Building a superpotential for a sum of two powers, one function at a time

In the continuum in three dimensions, H = −∇² + V(r) (ħ = 1, mass ½), with V(r) = r^(3/2) + √r. Bound the lowest level E with ℓ = 0 and with ℓ = 1 by factorizing H. Errors are relative to the kinetic energy.

Bounds are rounded outwards (lower ones down, upper ones up). Errors come from the printed numbers, unless stated otherwise.

For ℓ = 0 and any φ(r), let A = d/dr − 1/r + φ. On reduced radial functions H = A†A + L, where L = V + φ′ + 2φ/r − φ², so E ≥ inf L (Barta), as A†A ≥ 0. If the solution of Au = 0 has a finite norm and energy, it gives the upper bound ⟨L⟩. Maximizing inf L is a convex problem. Of 34 candidate terms, each step adds the one that does best and can be rounded and proved in interval arithmetic, with near ties going to the shorter formula. A few of the others, picked by rank, are compared with it, using unrounded and uncertified optima. The tables give each step's bounds, L at a few radii, and the time to round and prove the lower bound. Errors are measured from the middle of the node count's interval.

1. Alone, r^(3/4) leaves an error of 5.3%. Using r e^(−0.2r) instead would make it 2.0 times as large, and using r/√(4 + r²) instead would make it 3.9 times as large. With φ = 0.98r^(3/4), L = 2.695/r^(1/4) + √r + 0.0396r^(3/2) ≥ 3.722, tightest at r ≈ 1.2. Here u = r exp(−0.56r^(7/4)).
2. Adding r/√(25 + r²) removes 81% of the error. That gain would be 99.9% as large with r/(25 + r²), under 1% with √(5 + r) and under 1% with 1/r. With φ = 0.63r^(3/4) + 1.646r/√(25 + r²), L = 1.7325/r^(1/4) + √r + 0.6031r^(3/2) + 4.938/√(25 + r²) − 2.07396r^(7/4)/√(25 + r²) − 2.709316r²/(25 + r²) − 1.646r²/(25 + r²)^(3/2) ≥ 3.779, tightest at r ≈ 0.87 and 2.3. Here u = r exp(−0.36r^(7/4) − 1.646√(25 + r²)).
3. Adding r/(1 + r²) removes 78% of the error. That gain would be 94% as large with r e^(−5r), under 1% with e^(−r) and under 1% with 1/r. With φ = 0.21r^(3/4) + 3.369r/√(25 + r²) + 0.1508r/(1 + r²), φ′ = 0.1575/r^(1/4) + 84.225/(25 + r²)^(3/2) − 0.1508(1 + r)(r − 1)/(1 + r²)² and L ≥ 3.7896, tightest at r ≈ 0.92 and 2.1.

A validated node count gives 3.7925202 < E < 3.7925203, with a kinetic energy near 1.32.
step | lower | error | upper | error | L(0.2) | L(0.65) | L(1.1) | L(1.7) | L(3) | time
1 | 3.722 | 5.3% | 3.7939 | 0.10% | 4.481 | 3.828 | 3.726 | 3.752 | 3.986 | 10 ms
2 | 3.779 | 1.0% | 3.792613 | 0.0070% | 4.049 | 3.787 | 3.782 | 3.786 | 3.805 | 40 ms
3 | 3.7896 | 0.22% | 3.792537 | 0.0013% | 3.7915 | 3.7926 | 3.7906 | 3.7920 | 3.8702 | 80 ms

Refitting without one term multiplies the final unrounded error by 35 (r^(3/4)), 16 (r/√(25 + r²)) and 4.6 (r/(1 + r²)). At step 3 the dual optimum (uncertified), the lowest-energy distribution that these terms can't rule out, puts probabilities 0.043, 0.690 and 0.267 at r ≈ 0.230, 0.919 and 2.07. Its ⟨r⟩ ≈ 1.20 and ⟨V⟩ ≈ 2.47 compare with the true 1.20 and 2.47.

For ℓ = 1, L = V + φ′ + 4φ/r − φ².

1. Alone, r^(3/4) leaves an error of 3.5%. Using r e^(−0.2r) instead would make it 2.1 times as large, and using r/√(4 + r²) instead would make it 3.0 times as large. With φ = 0.95r^(3/4), L = 4.5125/r^(1/4) + √r + 0.0975r^(3/2) ≥ 5.471, tightest at r ≈ 1.7. Here u = r² exp(−19r^(7/4)/35).
2. Adding r/(1 + r²) removes 92% of the error. That gain would be 99% as large with r/√(25 + r²). With φ = r^(3/4) − 0.201r/(1 + r²), L = 4.75/r^(1/4) + √r − 1.005/(1 + r²) + 0.402r^(7/4)/(1 + r²) + 0.361599r²/(1 + r²)² ≥ 5.5357, tightest at r ≈ 2.0. Here u = r² (1 + r²)^(0.1005) exp(−4r^(7/4)/7).
3. Adding r/(0.25 + r²) removes 40% of the error. That gain would be 45% as large with r e^(−2r). With φ = 0.998r^(3/4) − 0.16r/(1 + r²) − 0.0312r/(0.25 + r²), L = 4.7405/r^(1/4) + √r + 0.003996r^(3/2) − 0.156/(0.25 + r²) + 0.0622752r^(7/4)/(0.25 + r²) − 0.8/(1 + r²) + 0.31936r^(7/4)/(1 + r²) + 0.06142656r²/(0.25 + r²)² − 0.009984r²/((1 + r²)(0.25 + r²)) + 0.2944r²/(1 + r²)² ≥ 5.538, tightest at r ≈ 0.97 and 2.0.

A validated node count gives 5.5415053 < E < 5.5415054, with a kinetic energy near 2.01.
step | lower | error | upper | error | L(0.5) | L(1.1) | L(1.6) | L(2.3) | L(3) | time
1 | 5.471 | 3.5% | 5.5431 | 0.079% | 6.108 | 5.568 | 5.474 | 5.521 | 5.667 | 10 ms
2 | 5.5357 | 0.29% | 5.541560 | 0.0027% | 5.705 | 5.5367 | 5.5361 | 5.5368 | 5.5482 | 30 ms
3 | 5.538 | 0.17% | 5.541520 | 0.00073% | 5.6115 | 5.5387 | 5.5392 | 5.5394 | 5.5544 | 80 ms

At step 3 the dual optimum (uncertified), the lowest-energy distribution that these terms can't rule out, puts probabilities 0.30 and 0.70 at r ≈ 0.910 and 2.01. Its ⟨r⟩ ≈ 1.68 and ⟨V⟩ ≈ 3.53 compare with the true 1.67 and 3.53.

These factorizations alone put the excitation energy between 1.7454 and 1.7520.